Order of two Bloch levels at M in a tetragonal lattice with space group P4₂

A particle in the infinite continuum has H = −∇² + V, with

V = −0.1 C₁ − 0.1 C₂ + 0.1 C₃ + 0.1 C₄
C₁ = cos x + cos y
C₂ = cos x cos z − cos y cos z
C₃ = cos x sin z − cos y sin z
C₄ = sin x sin y cos z

The coordinates are the phases bᵢ·r of the cell's reciprocal basis, so ∇² = ∂x² + ∂y² + 1.5∂z², with energies in units of ħ²b₁²/2m. Reciprocal vectors G = (h, j, l) have integer entries, and |G|² = h² + j² + 1.5l².

At Bloch vector k = (1/2, 1/2, 0), sector A is odd under (x, y, z) → (−y, x, z + π). Sector B is even under (−y, x, z + π). Bound their lowest levels, E_A and E_B, and Δ = E_B − E_A.

Bounds are rounded outwards (lower ones down, upper ones up), and each term in a sum's upper bound is rounded up. Percentages and bounds on Δ come from the printed numbers.

Term by term V ≥ −(0.1×2 + 0.1×2 + 0.1×2 + 0.1×1) = −0.7, and subdividing the cell proves V ≥ v = −0.283.

Sector A has symmetrized waves of kinetic energy 0.5, 2, 2, …, of which nine are needed.

function | kinetic energy t | mean square
f₁ = sin(x/2) sin(y/2) | 0.5 | 1/4
f₂ = cos(x/2) cos(y/2) cos z | 2 | 1/8
f₃ = cos(3x/2 + y/2) − cos(x/2 − 3y/2) | 2.5 | 1
f₄ = cos(3x/2 − y/2) − cos(x/2 + 3y/2) | 2.5 | 1
f₅ = cos(3x/2 + y/2) cos z + cos(x/2 − 3y/2) cos z | 4 | 1/2
f₆ = cos(3x/2 + y/2) sin z + cos(x/2 − 3y/2) sin z | 4 | 1/2
f₇ = cos(3x/2 − y/2) cos z + cos(x/2 + 3y/2) cos z | 4 | 1/2
f₈ = cos(3x/2 − y/2) sin z + cos(x/2 + 3y/2) sin z | 4 | 1/2
f₉ = cos(3x/2) cos(3y/2) cos z | 6 | 1/8

C₁f₁ = −f₁ − (1/4) f₃ + (1/4) f₄
C₂f₁ = −(1/4) f₅ + (1/4) f₇
C₃f₁ = −(1/4) f₆ + (1/4) f₈
C₄f₁ = (1/4) f₂ − (1/8) f₅ − (1/8) f₇ + (1/4) f₉
Vf₁ = 0.1 f₁ + 0.025 f₂ + 0.025 f₃ − 0.025 f₄ + 0.0125 f₅ − 0.025 f₆ − 0.0375 f₇ + 0.025 f₈ + 0.025 f₉

So f₁ has energy θ = 0.5 + 0.1 = 0.6, and squared couplings (after normalization) w₂ = 0.025²/2 = 0.0003125, w₃ = 0.025²×4 = 0.0025, w₄ = 0.025²×4 = 0.0025, w₅ = 0.0125²×2 = 0.0003125, w₆ = 0.025²×2 = 0.00125, w₇ = 0.0375²×2 = 0.0028125, w₈ = 0.025²×2 = 0.00125 and w₉ = 0.025²/2 = 0.0003125. W = V − v is nonnegative with mean 0.383 in f₁, so Cauchy–Schwarz gives W ≥ |Wf₁⟩⟨Wf₁|/⟨f₁, Wf₁⟩ (Aronszajn). This rank-one term lifts the lowest level of −∇² + v from 0.217 to at least E, for any E between that and the next level, 1.717, at which Σ w/(t + v − E) ≤ 0.383²/(E − 0.217) − 0.383. At E = 0.5948 the left side is 0.0003125/1.1222 + 0.005/1.6222 + 0.005625/3.1222 + 0.0003125/5.1222 ≤ 0.00028 + 0.00309 + 0.00181 + 0.00007 = 0.00525 and the right is at least 0.00527, so E_A ≥ 0.5948. V averages 0 in f₃, so f₁ + u f₃ has energy (0.6 + 0.2 u + 10 u²)/(1 + 4 u²), and u = −0.013 gives E_A ≤ 0.5987.

Sector B starts at t = 0.5, 2, 2, …, of which nine are needed.

function | t | mean square
g₁ = cos(x/2) cos(y/2) | 0.5 | 1/4
g₂ = sin(x/2) sin(y/2) cos z | 2 | 1/8
g₃ = cos(3x/2 + y/2) + cos(x/2 − 3y/2) | 2.5 | 1
g₄ = cos(3x/2 − y/2) + cos(x/2 + 3y/2) | 2.5 | 1
g₅ = cos(3x/2 + y/2) cos z − cos(x/2 − 3y/2) cos z | 4 | 1/2
g₆ = cos(3x/2 + y/2) sin z − cos(x/2 − 3y/2) sin z | 4 | 1/2
g₇ = cos(3x/2 − y/2) cos z − cos(x/2 + 3y/2) cos z | 4 | 1/2
g₈ = cos(3x/2 − y/2) sin z − cos(x/2 + 3y/2) sin z | 4 | 1/2
g₉ = sin(3x/2) sin(3y/2) cos z | 6 | 1/8

C₁g₁ = g₁ + (1/4) g₃ + (1/4) g₄
C₂g₁ = (1/4) g₅ + (1/4) g₇
C₃g₁ = (1/4) g₆ + (1/4) g₈
C₄g₁ = (1/4) g₂ − (1/8) g₅ + (1/8) g₇ + (1/4) g₉
Vg₁ = −0.1 g₁ + 0.025 g₂ − 0.025 g₃ − 0.025 g₄ − 0.0375 g₅ + 0.025 g₆ − 0.0125 g₇ + 0.025 g₈ + 0.025 g₉

Here θ = 0.5 − 0.1 = 0.4, and w₂ = 0.025²/2 = 0.0003125, w₃ = 0.025²×4 = 0.0025, w₄ = 0.025²×4 = 0.0025, w₅ = 0.0375²×2 = 0.0028125, w₆ = 0.025²×2 = 0.00125, w₇ = 0.0125²×2 = 0.0003125, w₈ = 0.025²×2 = 0.00125 and w₉ = 0.025²/2 = 0.0003125. Now W has mean 0.183, and E = 0.3953 lies between 0.217 and 1.717. The sum is 0.0003125/1.3217 + 0.005/1.8217 + 0.005625/3.3217 + 0.0003125/5.3217 ≤ 0.00024 + 0.00275 + 0.00170 + 0.00006 = 0.00475, against 0.183²/0.1783 − 0.183 ≥ 0.00482, so E_B ≥ 0.3953. V averages 0 in g₃, so g₁ + u g₃ has energy (0.4 − 0.2 u + 10 u²)/(1 + 4 u²), and u = 0.012 gives E_B ≤ 0.3989.

So far −0.2034 ≤ Δ ≤ −0.1959, which already puts B lower. Now let P project on a sector's n functions of least kinetic energy, listed above or not. Ritz's upper bound ignores the rest. Schur's lower bound keeps the couplings to them, but lowers V to −0.283 among them. Aronszajn's lowers W = V + 0.283 ≥ 0 to WP(PWP)⁻¹PW, and also bounds the second level, which Temple's inequality needs.

sector | n | Ritz (upper) | Schur | Aronszajn | Temple | (upper − best lower)/splitting | time
A | 1 | 0.6000 | 0.5947 | 0.5948 | 0.5899 | 2.6% | 4 ms
A | 3 | 0.5998 | 0.5948 | 0.5948 | 0.5912 | 2.5% | 3 ms
A | 9 | 0.595472 | 0.595410 | 0.595410 | 0.595225 | 0.031% | 4 ms
A | 20 | 0.59541430 | 0.59541374 | 0.59541374 | 0.59541045 | 0.00028% | 5 ms
B | 1 | 0.4000 | 0.3952 | 0.3953 | 0.3914 | 2.4% | 4 ms
B | 3 | 0.3999 | 0.3953 | 0.3954 | 0.3932 | 2.3% | 3 ms
B | 9 | 0.395887 | 0.395822 | 0.395822 | 0.395680 | 0.033% | 4 ms
B | 20 | 0.39582575 | 0.39582532 | 0.39582532 | 0.39582342 | 0.00022% | 5 ms

Hence −0.19958898 ≤ Δ ≤ −0.19958799, and B is lower. Among all the levels at this k (uncertified), E_A is band 4 and E_B is band 1.

First-order perturbation theory gives Δ = −0.2. Second order gives 0.6 − 0.0003125/1.5 − 0.005/2 − 0.005625/3.5 − 0.0003125/5.5 ≈ 0.595628 for A, which is provably too high, by about 0.11% of |Δ|. For B it gives 0.4 − 0.0003125/1.5 − 0.005/2 − 0.005625/3.5 − 0.0003125/5.5 ≈ 0.395628, which is provably too low, by about 0.099% of |Δ|.

Against E_A ≈ 0.59541376 (from a more precise calculation), at n = 9 the Ritz value, 0.59547171, is 0.00005795 too high and the Schur bound, 0.59541053, is 0.00000323 too low. The omitted part of the state has mean kinetic energy 6.0 and mean potential 0.003 (uncertified), where the bound assumes −0.283. Giving every omitted function the least of their kinetic energies, 4.5, makes the Schur bound 0.59538390, which multiplies its error by 9.2. Using the floor −0.7 instead makes the Schur bound 0.59540515, which multiplies its error by 2.7.